Concavity in a coupling for Rydberg atoms with blockade on the complete bipartite graph of 3 + 4 sites

The bonds ⟨ij⟩ are 1–4, 1–5, 1–6, 1–7, 2–4, 2–5, 2–6, 2–7, 3–4, 3–5, 3–6, 3–7. Each atom is 0 or 1 (excited, at energy δ), and bonded atoms are never both excited. Each allowed flip has amplitude −g. Bound the lowest eigenvalue E(δ) over the whole range given, and at its midpoint the ground-state mean O of dH/dδ, which is the number of excited sites.
  (a) g = 1 on sites 1, 2, 3 and 3 elsewhere; −1 ≤ δ ≤ 3
  (b) g = 2; 0 ≤ δ ≤ 2

Bounds are rounded outwards (lower ones down, upper ones up). Percentages come from the rounded numbers as printed.

(a) No off-diagonal element is positive, so by Perron–Frobenius some ground state is nonnegative and has every symmetry. Up to the site permutations (4 5 6 7), (1 2), (1 3) and (4 5), the amplitudes (with their weights) are ψ₁ on 0000000 (1), ψ₂ on 1000000 (3), ψ₃ on 0001000 (4), ψ₄ on 1100000 (3), ψ₅ on 0001100 (6), ψ₆ on 1110000 (1), ψ₇ on 0001110 (4), ψ₈ on 0001111 (1). The weight w counts the configurations that share an amplitude. H is symmetric for the squared norm Σ wψ², and ⟨H⟩ = Σ wψ(Hψ)/Σ wψ². On the amplitudes, H acts as
  (Hψ)₁ = −3ψ₂ − 12ψ₃
  (Hψ)₂ = −ψ₁ + δψ₂ − 2ψ₄
  (Hψ)₃ = −3ψ₁ + δψ₃ − 9ψ₅
  (Hψ)₄ = −2ψ₂ + 2δψ₄ − ψ₆
  (Hψ)₅ = −6ψ₃ + 2δψ₅ − 6ψ₇
  (Hψ)₆ = −3ψ₄ + 3δψ₆
  (Hψ)₇ = −9ψ₅ + 3δψ₇ − 3ψ₈
  (Hψ)₈ = −12ψ₇ + 4δψ₈

For any positive ψ, the lowest level is a weighted average of the entry-by-entry ratios Hψ/ψ, as the overlap of ψ with that nonnegative ground state shows. So the least ratio is a lower bound (Barta). Barta's bound at the two ends:
  at δ = −1, ψ = (22, 2, 25, 1, 29, 1, 34, 40) gives Hψ = (−306, −26, −352, −7, −412, −6, −483, −568) and E ≥ −412/29 ≥ −14.21
  at δ = 3, ψ = (35, 4, 21, 1, 13, 1, 8, 5) gives Hψ = (−264, −25, −159, −3, −96, 6, −60, −36) and E ≥ −53/7 ≥ −7.58
A minimum of linear functions is concave, so in between E lies above the chord through these bounds: E ≥ −12.5525 + 1.6575δ.

The trial state (10, 1, 8, 0, 7, 0, 6, 5) gives
  E ≤ [−990 − 30 − 2976 − 3528 − 1872 − 360 + (3 + 256 + 588 + 432 + 100)δ]/(100 + 3 + 256 + 294 + 144 + 25) = (−9756 + 1379δ)/822,
so −10.895 ≤ E(1) ≤ −10.19. The midpoint's ground state is a trial state at both ends, so E(midpoint ± s) ≤ E(midpoint) ± sO. Thus (−7.58 + 10.19)/2 ≤ O ≤ (−10.19 + 14.21)/2, or 1.305 ≤ O ≤ 2.010. Numerically (uncertified) E(1) ≈ −10.198 and O ≈ 1.651, so the range is 43% of |O|.

(b) Now
  (Hψ)₁ = −6ψ₂ − 8ψ₃
  (Hψ)₂ = −2ψ₁ + δψ₂ − 4ψ₄
  (Hψ)₃ = −2ψ₁ + δψ₃ − 6ψ₅
  (Hψ)₄ = −4ψ₂ + 2δψ₄ − 2ψ₆
  (Hψ)₅ = −4ψ₃ + 2δψ₅ − 4ψ₇
  (Hψ)₆ = −6ψ₄ + 3δψ₆
  (Hψ)₇ = −6ψ₅ + 3δψ₇ − 2ψ₈
  (Hψ)₈ = −8ψ₇ + 4δψ₈

Barta's bound at the two ends:
  at δ = 0, ψ = (54, 19, 41, 12, 38, 9, 37, 37) gives Hψ = (−442, −156, −336, −94, −312, −72, −302, −296) and E ≥ −156/19 ≥ −8.22
  at δ = 2, ψ = (49, 17, 22, 8, 12, 5, 7, 5) gives Hψ = (−278, −96, −126, −46, −68, −18, −40, −16) and E ≥ −23/4 = −5.75
The chord gives E ≥ −8.22 + 1.235δ.

The trial state (11, 4, 6, 2, 4, 1, 3, 2) gives
  E ≤ [−792 − 360 − 1104 − 108 − 864 − 12 − 336 − 48 + (48 + 144 + 24 + 192 + 3 + 108 + 16)δ]/(121 + 48 + 144 + 12 + 96 + 1 + 36 + 4) = (−3624 + 535δ)/462,
so −6.985 ≤ E(1) ≤ −6.68. The ends then give (−5.75 + 6.68) ≤ O ≤ (−6.68 + 8.22), or 0.930 ≤ O ≤ 1.540. Numerically E(1) ≈ −6.694 and O ≈ 1.211, so the range is 50% of |O|.